A sum of squares for free fermions on the complete bipartite graph of 3 + 3 sites

The c are fermion operators, and n = c†c. There are N particles. Enclose the lowest eigenvalue E₀ of
  (a) H = −(c†₁c₄ + c†₁c₅ + c†₁c₆ + c†₂c₄ + c†₂c₅ + c†₂c₆ + c†₃c₄ + c†₃c₅ + c†₃c₆ + h.c.); N = 4
  (b) H = −(c†₁c₄ + c†₁c₅ + c†₁c₆ + c†₂c₄ + c†₂c₅ + c†₂c₆ + c†₃c₄ + c†₃c₅ + c†₃c₆ + h.c.); N = 3
  (c) H = −(c†₁c₄ + c†₁c₅ + c†₁c₆ + c†₂c₄ + c†₂c₅ + c†₂c₆ + c†₃c₄ + c†₃c₅ + c†₃c₆ + h.c.); N = 2

(a) The aim is to write the energy as a constant plus squares A†A, whose means cannot be negative. H is unchanged by complex conjugation and the site permutations (1 4 2 5 3 6) and (1 2). Average the ground state over the group that these generate, and write ≃ between operators that then have equal means. Then H ≃ −18c†₁c₄. Take
  A₁ = c₁ + c₂ + c₃ − c₄ − c₅ − c₆
    A₁†A₁ = n₁ + n₂ + n₃ + n₄ + n₅ + n₆ + (c†₁c₂ + c†₁c₃ − c†₁c₄ − c†₁c₅ − c†₁c₆ + c†₂c₃ − c†₂c₄ − c†₂c₅ − c†₂c₆ − c†₃c₄ − c†₃c₅ − c†₃c₆ + c†₄c₅ + c†₄c₆ + c†₅c₆ + h.c.) ≃ 6n₁ + 12c†₁c₂ − 18c†₁c₄
  A₂ = c†₁ + c†₂ + c†₃ + c†₄ + c†₅ + c†₆
    A₂†A₂ = 6 − n₁ − n₂ − n₃ − n₄ − n₅ − n₆ − (c†₁c₂ + c†₁c₃ + c†₁c₄ + c†₁c₅ + c†₁c₆ + c†₂c₃ + c†₂c₄ + c†₂c₅ + c†₂c₆ + c†₃c₄ + c†₃c₅ + c†₃c₆ + c†₄c₅ + c†₄c₆ + c†₅c₆ + h.c.) ≃ 6 − 6n₁ − 12c†₁c₂ − 18c†₁c₄
Let W = A₁†A₁ + A₂†A₂, and compare it with the energy term by term:
operator | coefficient in W | in 2H
c†₁c₄ | −18 − 18 = −36 | −36
n₁ | 6 − 6 = 0 | 0
c†₁c₂ | 12 − 12 = 0 | 0
1 | 6 | 0
So 2H ≃ W − 6. As ⟨W⟩ ≥ 0, E₀ ≥ −3.

For an upper bound, take the product (unnormalized; a ket lists its sites' occupations, and its own creation operators stand in the order of those sites):
  |1110⟩ − |1101⟩ − |1011⟩ + |0111⟩ on sites 1, 2, 4 and 6, with ⟨c†₁c₄⟩ = ⟨c†₁c₆⟩ = ⟨c†₂c₄⟩ = ⟨c†₂c₆⟩ = 1/4
  |10⟩ + |01⟩ on sites 3 and 5, with ⟨c†₃c₅⟩ = 1/2
The blocks are created one after another. Between two of them, hopping has mean 0, and densities are independent. This gives −8·(1/4) − 2·(1/2) = −3 from the hopping. So ⟨H⟩ = −3. The bounds meet, so E₀ = −3.

(b) Average as before. Then H ≃ −18c†₁c₄. Take
  A₁ = c₁ + c₂ + c₃ − c₄ − c₅ − c₆
    A₁†A₁ = n₁ + n₂ + n₃ + n₄ + n₅ + n₆ + (c†₁c₂ + c†₁c₃ − c†₁c₄ − c†₁c₅ − c†₁c₆ + c†₂c₃ − c†₂c₄ − c†₂c₅ − c†₂c₆ − c†₃c₄ − c†₃c₅ − c†₃c₆ + c†₄c₅ + c†₄c₆ + c†₅c₆ + h.c.) ≃ 6n₁ + 12c†₁c₂ − 18c†₁c₄
  A₂ = c†₁ + c†₂ + c†₃ + c†₄ + c†₅ + c†₆
    A₂†A₂ = 6 − n₁ − n₂ − n₃ − n₄ − n₅ − n₆ − (c†₁c₂ + c†₁c₃ + c†₁c₄ + c†₁c₅ + c†₁c₆ + c†₂c₃ + c†₂c₄ + c†₂c₅ + c†₂c₆ + c†₃c₄ + c†₃c₅ + c†₃c₆ + c†₄c₅ + c†₄c₆ + c†₅c₆ + h.c.) ≃ 6 − 6n₁ − 12c†₁c₂ − 18c†₁c₄
Let W = A₁†A₁ + A₂†A₂:
operator | in W | in 2H
c†₁c₄ | −18 − 18 = −36 | −36
n₁ | 6 − 6 = 0 | 0
c†₁c₂ | 12 − 12 = 0 | 0
1 | 6 | 0
So 2H ≃ W − 6. Thus E₀ ≥ −3.

For an upper bound, take the product:
  |10⟩ + |01⟩ on sites 1 and 5, with ⟨c†₁c₅⟩ = 1/2
  |10⟩ + |01⟩ on sites 2 and 6, with ⟨c†₂c₆⟩ = 1/2
  |10⟩ + |01⟩ on sites 3 and 4, with ⟨c†₃c₄⟩ = 1/2
This gives −6·(1/2) = −3 from the hopping. So ⟨H⟩ = −3. The bounds meet, so E₀ = −3.

(c) Average as before. Then H ≃ −18c†₁c₄. Take
  A₁ = c₁ + c₂ + c₃ − c₄ − c₅ − c₆
    A₁†A₁ = n₁ + n₂ + n₃ + n₄ + n₅ + n₆ + (c†₁c₂ + c†₁c₃ − c†₁c₄ − c†₁c₅ − c†₁c₆ + c†₂c₃ − c†₂c₄ − c†₂c₅ − c†₂c₆ − c†₃c₄ − c†₃c₅ − c†₃c₆ + c†₄c₅ + c†₄c₆ + c†₅c₆ + h.c.) ≃ 6n₁ + 12c†₁c₂ − 18c†₁c₄
  A₂ = c†₁ + c†₂ + c†₃ + c†₄ + c†₅ + c†₆
    A₂†A₂ = 6 − n₁ − n₂ − n₃ − n₄ − n₅ − n₆ − (c†₁c₂ + c†₁c₃ + c†₁c₄ + c†₁c₅ + c†₁c₆ + c†₂c₃ + c†₂c₄ + c†₂c₅ + c†₂c₆ + c†₃c₄ + c†₃c₅ + c†₃c₆ + c†₄c₅ + c†₄c₆ + c†₅c₆ + h.c.) ≃ 6 − 6n₁ − 12c†₁c₂ − 18c†₁c₄
Let W = A₁†A₁ + A₂†A₂:
operator | in W | in 2H
c†₁c₄ | −18 − 18 = −36 | −36
n₁ | 6 − 6 = 0 | 0
c†₁c₂ | 12 − 12 = 0 | 0
1 | 6 | 0
So 2H ≃ W − 6. Thus E₀ ≥ −3.

For an upper bound, take the product:
  |1000⟩ + |0100⟩ + |0010⟩ + |0001⟩ on sites 1, 2, 4 and 6, with ⟨c†₁c₄⟩ = ⟨c†₁c₆⟩ = ⟨c†₂c₄⟩ = ⟨c†₂c₆⟩ = 1/4
  |10⟩ + |01⟩ on sites 3 and 5, with ⟨c†₃c₅⟩ = 1/2
This gives −8·(1/4) − 2·(1/2) = −3 from the hopping. So ⟨H⟩ = −3. The bounds meet, so E₀ = −3.